A lower bound from overlapping impurity models for an acyclic C₁₃H₁₅ radical in the Hubbard model

The molecule is C₁₃H₁₅, with the SMILES [CH2]C(=C)C(C=C)=CC(C=C)=CC=C. Its 13 carbons, numbered in that order, have one π orbital each, and the 12 bonds are 1–2–3, 4–5–6, 7–8–9–10, 11–12–13, 2–4, 4–7 and 8–11. The Hamiltonian is H = −t Σ hᵢⱼ + U Σ nᵢ↑nᵢ↓, where hᵢⱼ = Σσ (c†ᵢσ cⱼσ + h.c.) hops along a bond. Here t = 1 and U = 1.5, so energies are in units of t.

We bound E₀, the lowest energy of this finite lattice model with 13 π electrons, by writing H as small impurity models plus free electrons.

Bounds are rounded outwards (lower ones down, upper ones up). Gaps and their percentages come from the printed numbers.

The Hückel levels are ±2.194, ±1.848, ±1.295, ±1.194, ±0.765, ±0.295 and 0, so 13 free electrons leave an open shell, with one in the orbital at 0. The best determinant found gives −10.558 and a matrix-product state of bond dimension 320 gives E₀ ≤ −11.120. The difference, 0.562, serves as the correlation energy.

Let P be the spin-summed density matrix of free electrons at a temperature τ. For τ = 0.3, the best of seven tried for single atoms, the chemical potential is 0.00 and the occupations, each rounded from its full value, are over 1.99 (×2), 1.97, 1.96, 1.86, 1.46, 1.00, 0.54, 0.14, 0.04, 0.03 and under 0.01 (×2). In P, atom i is tied to just one other orbital, its bath fᵢ ∝ Σ Pᵢⱼcⱼ over j ≠ i. Since 1.5n↑n↓ = 0.75(n − 1)² + 0.75(n − 1), we take from H, for each atom, the two-orbital piece 0.75(nᵢ − 1)² − vΣσ(c†ᵢσfᵢσ + h.c.), with fᵢ normalized. What remains has no interaction, and the lowest energies of all the parts add up to a lower bound, although the fᵢ overlap. A piece's lowest energy is 0.375 − √(0.140625 + 4v²). Below, fᵢ is row i of 100P, rounded and without its smallest entries, for the first of the equivalent atoms; v is tuned; and the slack is the piece's mean in the symmetry-averaged trial state less its bound.

atoms | fᵢ ∝ | v | energy ≥ | slack
1, 3 | 63c₂ − 13c₇ − 10c₅ + 4c₁₁ + 3c₉ | 0.17 | −0.1312 | 0.094
2 | 63c₁ + 63c₃ + 40c₄ − 10c₆ − 6c₈ + 3c₁₀ | 1.04 | −1.7386 | 0.050
4 | 60c₇ + 50c₅ + 40c₂ − 12c₁₁ − 9c₉ + 6c₁₃ | 0.34 | −0.4016 | 0.071
5 | 79c₆ + 50c₄ − 10c₁ − 10c₃ − 9c₈ + 4c₁₀ + 3c₁₂ | 0.6 | −0.8823 | 0.026
6 | 79c₅ − 20c₇ − 10c₂ + 6c₁₁ + 4c₉ − 3c₁₃ | 0.26 | −0.2662 | 0.043
7 | 60c₄ + 54c₈ − 20c₆ − 16c₁₀ − 13c₁ − 13c₃ − 11c₁₂ | 0.33 | −0.3841 | 0.056
8 | 55c₁₁ + 54c₇ + 47c₉ − 17c₁₃ − 9c₅ − 6c₂ | 0.4 | −0.5086 | 0.061
9 | 80c₁₀ + 47c₈ − 9c₄ − 9c₁₂ + 4c₆ + 3c₁ + 3c₃ | 0.7 | −1.0744 | 0.026
10 | 80c₉ − 17c₁₁ − 16c₇ + 8c₁₃ + 4c₅ + 3c₂ | 0.27 | −0.2825 | 0.037
11 | 58c₁₂ + 55c₈ − 17c₁₀ − 12c₄ + 6c₆ + 4c₁ + 4c₃ | 0.24 | −0.2342 | 0.084
12 | 75c₁₃ + 58c₁₁ − 11c₇ − 9c₉ + 3c₅ | 0.59 | −0.8632 | 0.031
13 | 75c₁₂ − 17c₈ + 8c₁₀ + 6c₄ − 3c₆ | 0.21 | −0.1881 | 0.063

The 13 pieces add up to at least −7.0862. H's one-body matrix less theirs has eigenvalues e = ±1.2361, ±0.7865, ±0.3206, ±0.1166, ±0.0056, ±0.0011 and 0, and the remainder is Σ e(n − 1) over those orbitals. With 13 electrons Σ e(n − 1) is at least −4.933, so E₀ ≥ −4.933 − 7.0862 = −12.0192. The 13 pieces' slacks add up to 0.736, which is 82% of the 0.8992 between this and the upper bound.

With P unrounded, τ sets how far the baths reach. A piece can also be a bond with its baths (orthogonalized to it and each other), any one-body terms and tuned shares of U. Each bound is found and verified in about 0.2 s for atoms and 0.8 s for bonds, and gaps are shares of the correlation energy.

τ | neighbours' share of Σ Pᵢⱼ², i ≠ j | E₀ ≥ from 13 atoms | gap | E₀ ≥ from 12 bonds | gap
0.1 | 88% | −12.349 | 219% | −11.353 | 41%
0.2 | 92% | −12.117 | 177% | −11.393 | 49%
0.3 | 94% | −12.020 | 160% | −11.394 | 49%
0.5 | 97% | −12.075 | 170% | −11.369 | 44%
0.7 | 99% | −12.201 | 192% | −11.372 | 45%
1 | 99.5% | −12.348 | 219% | −11.409 | 51%
2 | >99.9% | −12.513 | 248% | −11.497 | 67%

At τ = 0.1, the 14 connected triples with their baths (up to six orbitals, 38 s) give E₀ ≥ −11.185, a gap of 12%. Without baths, the bounds and gaps are −15.181 (723%) for atoms, −13.606 (442%) for bonds, −12.272 (205%) for triples and −11.652 (95%) for connected sets of four. At best, −11.185 ≤ E₀ ≤ −11.120. At other U, the best of those temperatures give:

U | best determinant | E₀ ≤ | τ | E₀ ≥ from atoms | gap | τ | E₀ ≥ from bonds | gap
0.5 | −13.621 | −13.687 | 0.1 | −13.934 | 374% | 0.1 | −13.730 | 65%
1 | −12.073 | −12.335 | 0.3 | −12.923 | 224% | 0.1 | −12.454 | 45%
2 | −9.179 | −10.039 | 0.5 | −11.214 | 137% | 0.7 | −10.360 | 37%
4 | −5.573 | −6.884 | 1 | −8.600 | 131% | 1 | −7.338 | 35%
8 | −2.945 | −3.945 | 2 | −5.451 | 151% | 2 | −4.316 | 37%